Three lower bounds compared for a quadratic-plus-sextic potential in three dimensions

(a) A particle in three dimensions has H = −∇² + V with V = r⁶/4 − r² (ħ²/2m = 1). E₀ is its lowest energy. Bound E₀ by a solvable potential, by a factorization and by Temple's inequality.
(b) As in (a), with V = r⁶/4 − 2r².

Bounds are rounded outwards (lower ones down, upper ones up). Gaps, percentages and ratios of misses come from the rounded numbers as printed.

(a) The ground state has no node, so work among radial states. Here ∇²ψ = ψ″ + 2ψ′/r, with weight r².

The harmonic potential V₀ = r² has levels eₙ = 4n + 3. Since
  V − V₀ + 9/4 = r⁶/4 − 2r² + 9/4 = (1/4)r²(r² − 2)² + (r² − 3/2)² ≥ 0
min–max gives E₀ ≥ 3 − 9/4 = 3/4.

For real W(r), integrating ‖ψ′ + Wψ‖² by parts gives H = A†A + U, with A = d/dr + W and U = V + div W − W², where div W = W′ + 2W/r (it is enough to treat ψ that vanish near r = 0). As A†A ≥ 0, E₀ ≥ inf U, and a number lies under U if the difference can be written with no negative term. With W = br³ + ar, U = (1/4 − b²)r⁶ − 2abr⁴ + (−a² + 5b − 1)r² + 3a, and inf U is largest near a = 0.621 and b = 0.363. For W = 7r³/20 + 5r/8,
  div W = 7r²/4 + 15/8 and W² = 49r⁶/400 + 7r⁴/16 + 25r²/64
  U = 51r⁶/400 − 7r⁴/16 + 23r²/64 + 15/8
  U − 46/25 = 51r⁶/400 − 7r⁴/16 + 23r²/64 + 7/200 = (51/400)r²(r² − 7/4)² + (7/800)(r² − 2)² + r²/256 ≥ 0
so E₀ ≥ 46/25 = 1.84.

Let E₁ be the next level in this sector. The harmonic potential V₀ = 9r²/4 has levels eₙ = (3/2)(4n + 3). Since
  V − V₀ + 37/8 = r⁶/4 − 13r²/4 + 37/8 = (r² − 2)²(r²/4 + 7/8) + (1/8)(r² − 3)² ≥ 0
min–max gives E₁ ≥ 21/2 − 37/8 = 47/8. If E₁ ≥ ρ, then (H − E₀)(H − ρ) ≥ 0, so a state of mean energy η < ρ and variance σ² gives Temple's bounds η − σ²/(ρ − η) ≤ E₀ ≤ η.

For ψ = φ = e^(−3r²/4), (H − 9/2)ψ = (r⁶/4 − 13r²/4)φ. Averaging over the normalized φ², ⟨rⁿ⁺²⟩/⟨rⁿ⟩ = (n + 3)/3, so ⟨r²⟩ = 1, ⟨r⁴⟩ = 5/3, ⟨r⁶⟩ = 35/9, ⟨r⁸⟩ = 35/3 and ⟨r¹²⟩ = 5005/27. Then
  (ψ, (H − 9/2)ψ) = ⟨r⁶/4 − 13r²/4⟩ = 35/36 − 13/4 = −41/18
  ‖(H − 9/2)ψ‖² = ⟨r¹²/16 − 13r⁸/8 + 169r⁴/16⟩ = 5005/432 − 455/24 + 845/48 = 1105/108
so η = 9/2 − 41/18 = 20/9 and σ² = 1105/108 − (41/18)² = 817/162. Thus E₀ ≥ 20/9 − (817/162)/(47/8 − 20/9) = 664/789 > 0.84.

So 1.84 ≤ E₀ ≤ 2.23, a gap of 14% of the zero-point energy (2.75). Numerically (uncertified) E₀ ≈ 1.977. On the same scale the lower bounds 0.75, 1.84 and 0.84 miss it by 45%, 5.0% and 41%, and the upper by 9.2%. Here the factorization comes 1.137/0.137 ≈ 8.3 times closer than Temple's inequality.

(b) The harmonic potential V₀ = r² has levels eₙ = 4n + 3. Since
  V − V₀ + 4 = r⁶/4 − 3r² + 4 = (r² − 2)²(r²/4 + 1) ≥ 0
min–max gives E₀ ≥ 3 − 4 = −1.

With W = br³ + ar, U = (1/4 − b²)r⁶ − 2abr⁴ + (−a² + 5b − 2)r² + 3a, and inf U is largest near a = 0.218 and b = 0.451. For W = 9r³/20 + 43r/200,
  div W = 9r²/4 + 129/200 and W² = 81r⁶/400 + 387r⁴/2000 + 1849r²/40000
  U = 19r⁶/400 − 387r⁴/2000 + 8151r²/40000 + 129/200
  U − 129/200 = 19r⁶/400 − 387r⁴/2000 + 8151r²/40000 = (19/400)r²(r² − 387/190)² + 51r²/7600 ≥ 0
so E₀ ≥ 129/200 > 0.64.

The harmonic potential V₀ = 9r²/4 has levels eₙ = (3/2)(4n + 3). Since
  V − V₀ + 27/4 = r⁶/4 − 17r²/4 + 27/4 = (r² − 7/3)²(r²/4 + 5/12) + (3/4)(r² − 22/9)² ≥ 0
min–max gives E₁ ≥ 21/2 − 27/4 = 15/4.

For ψ = φ = e^(−3r²/4), (H − 9/2)ψ = (r⁶/4 − 17r²/4)φ. Averaging over the normalized φ², ⟨rⁿ⁺²⟩/⟨rⁿ⟩ = (n + 3)/3, so ⟨r²⟩ = 1, ⟨r⁴⟩ = 5/3, ⟨r⁶⟩ = 35/9, ⟨r⁸⟩ = 35/3 and ⟨r¹²⟩ = 5005/27. Then
  (ψ, (H − 9/2)ψ) = ⟨r⁶/4 − 17r²/4⟩ = 35/36 − 17/4 = −59/18
  ‖(H − 9/2)ψ‖² = ⟨r¹²/16 − 17r⁸/8 + 289r⁴/16⟩ = 5005/432 − 595/24 + 1445/48 = 1825/108
so η = 9/2 − 59/18 = 11/9 and σ² = 1825/108 − (59/18)² = 997/162. Thus E₀ ≥ 11/9 − (997/162)/(15/4 − 11/9) = −331/273 > −1.22.

So 0.64 ≤ E₀ ≤ 1.23, a gap of 20% of the zero-point energy (2.89). Numerically (uncertified) E₀ ≈ 0.711. On the same scale the lower bounds −1.00, 0.64 and −1.22 miss it by 59%, 2.5% and 67%, and the upper by 18%. Here the factorization comes 1.711/0.071 ≈ 24 times closer than the solvable potential.